Bosons with pair hopping on the strained honeycomb lattice at filling 1

Each site of the infinite strained honeycomb lattice (zigzag chains, joined by vertical bonds) holds any number of bosons, n = b†b. A site has 2 zigzag bonds and 1 vertical bond.
H = −Σ_zigzag K_ij − ½ Σ_vertical K_ij + Σ u_i, with K_ij = b_i†b_j + ½b_i†²b_j² + h.c. and u = 4n(n − 1).
Bound e, the lowest energy per site at mean density ⟨n⟩ = 1.

Bounds and percentage ranges are rounded outwards (lower ends down, upper ends up). Gaps and other percentages come from the printed numbers.

Anderson's bound writes H as a sum of overlapping cluster Hamiltonians h, each at least its lowest level. Single bonds need no chemical potential here. Each h conserves N = Σ n, so small N can be diagonalized (levels at or near the minimum are rounded down, to certified floors). For the tail of large N, h is bounded by a sum of one-site floors, since K_ij ≤ κ_i + κ_j with κ = ½n + ½n².
A zigzag bond has h = −K₁₂ + 0.4(u₁ + u₂). On |1, 1⟩, |2, 0⟩ (symmetrized) it is [0, −2; −2, 2.2]. For N = 0…2 the lowest levels are 0, −1, −1.1826. For whole n the floor is 1.1n² − 2.1n ≥ n − 2 on each end, so h ≥ N − 4, which is at least −1 from N = 3 on.
A vertical bond has 1/2 times the h of a zigzag bond.
So e ≥ −1.1826 + 1/2 × (−0.5913) ≥ −1.479.

For the star of bonds around a site, let h be 0.62u − 1.22n at the centre, plus the mean of 0.34u − 0.32n − K over its 2 zigzag neighbours, plus 0.04u + 0.1n − 0.25K for its vertical neighbour. For N = 0…7 the lowest levels are 0, −1.603, −2.175, −2.46, −2.5027, −2.36, −2.052, −1.58, and none is below −0.947 from there to N = 13. For whole n the floor is 1.855n² − 4.325n ≥ 0.3n − 2.77 on the centre, 0.43n² − 1.09n ≥ 0.3n − 1.06 on each of 2 tips and 0.035n² − 0.185n ≥ 0.3n − 1.68 on one tip, so h ≥ 0.3N − 6.57, which is at least −2.37 from N = 14 on. The stars add up to H with u replaced by u − 1.44n, so e ≥ 1.44 − 2.5027 ≥ −1.063.

Trial states bound e from above. The best Gutzwiller product of one-site states that was found has probabilities P(0), P(1), … ≈ 0.188, 0.643, 0.151, 0.017, 0.001, <0.001, … with |⟨b⟩| = 0.89. From its unrounded amplitudes, on-site energy 1.673 and hopping −2.329 give e ≤ −0.656. Products of clusters of 2 sites, holding 1/2 of the zigzag bonds, give −0.711. Those of 4 sites, holding 3/4 of the zigzag bonds, give −0.748.

In the table, a cluster's bonds first have equal weights within a class, each with its share of its ends. Then each u, n and bond gets its own weight. The chemical potential is optimized for every entry. Sectors up to the listed N are certified one by one, on symmetric states, which hold the lowest level by Perron–Frobenius. A double star is a bond and every bond that touches it. Gaps from the reweighted bounds to −0.748 are relative to T = 2.27, the size of the hopping energy in the cluster product.
clusters | sites | N ≤ | states in the largest sector | e ≥ (equal) | e ≥ (reweighted) | gap | seconds
bonds | 2, 2 | 24 | 13 | −1.479 | −1.479 | 32% | 0.1
stars | 4 | 12 | 252 | −1.087 | −1.063 | 14% | 0.5
double stars | 6, 6 | 17 | 13167 | −1.011 | −0.965 | 9.6% | 5
hexagons | 6 | 11 | 1120 | −1.025 | −1.023 | 12% | 0.2

Once averaged over the lattice's symmetries, a state has the same ⟨n⟩, ⟨u⟩ and ⟨K⟩ throughout each class, and reweighting exploits that. The optimum of the equally weighted double stars has these uncertified averages (leaving out a cluster whose bonds' best weights are nearly 0, where any missing share lies):
part | averages | its best share of the class's u or K
α: 2 sites of degree 3 | ⟨n⟩ = 1.00, ⟨u⟩ = 1.39 | 0.76
β: 2 sites of degree 1 | ⟨n⟩ = 0.99, ⟨u⟩ = 0.97 | 0.06
γ: 2 sites of degree 1 | ⟨n⟩ = 1.01, ⟨u⟩ = 1.23 | 0.17
1 zigzag bond α–α | ⟨K⟩ = 1.75 | 0.49
2 vertical bonds α–β | ⟨K⟩ = 1.73 | 0.99
2 zigzag bonds α–γ | ⟨K⟩ = 1.92 | 0.50
After reweighting, ⟨u⟩ = 1.34 on sites, ⟨K⟩ = 1.87 on zigzag bonds and ⟨K⟩ = 1.75 on vertical bonds. Leaving the weights of n, of u or of the bonds unoptimized gives −0.981, −1.004 or −0.999. With all weights free, also making equivalent sites agree on every P(n) up to n = 4 adds nothing visible. Thus −0.965 ≤ e ≤ −0.748, and the Gutzwiller bound is too high by 4.0% to 14% of T.

With the hopping scaled by s, using reweighted hexagons:
s | e ≥ | Gutzwiller e ≤ | its largest |⟨b⟩|
1/4 | −0.052 | 0.000 | 0
1/2 | −0.219 | 0.000 | 0
3/4 | −0.535 | −0.168 | 0.73
5/4 | −1.647 | −1.301 | 0.94
As e is concave in s, the true hopping energy at s = 1 is at least (−1.647 + 0.748)/0.25 = −3.596 and at most (−0.748 + 0.219)/0.5 = −1.058.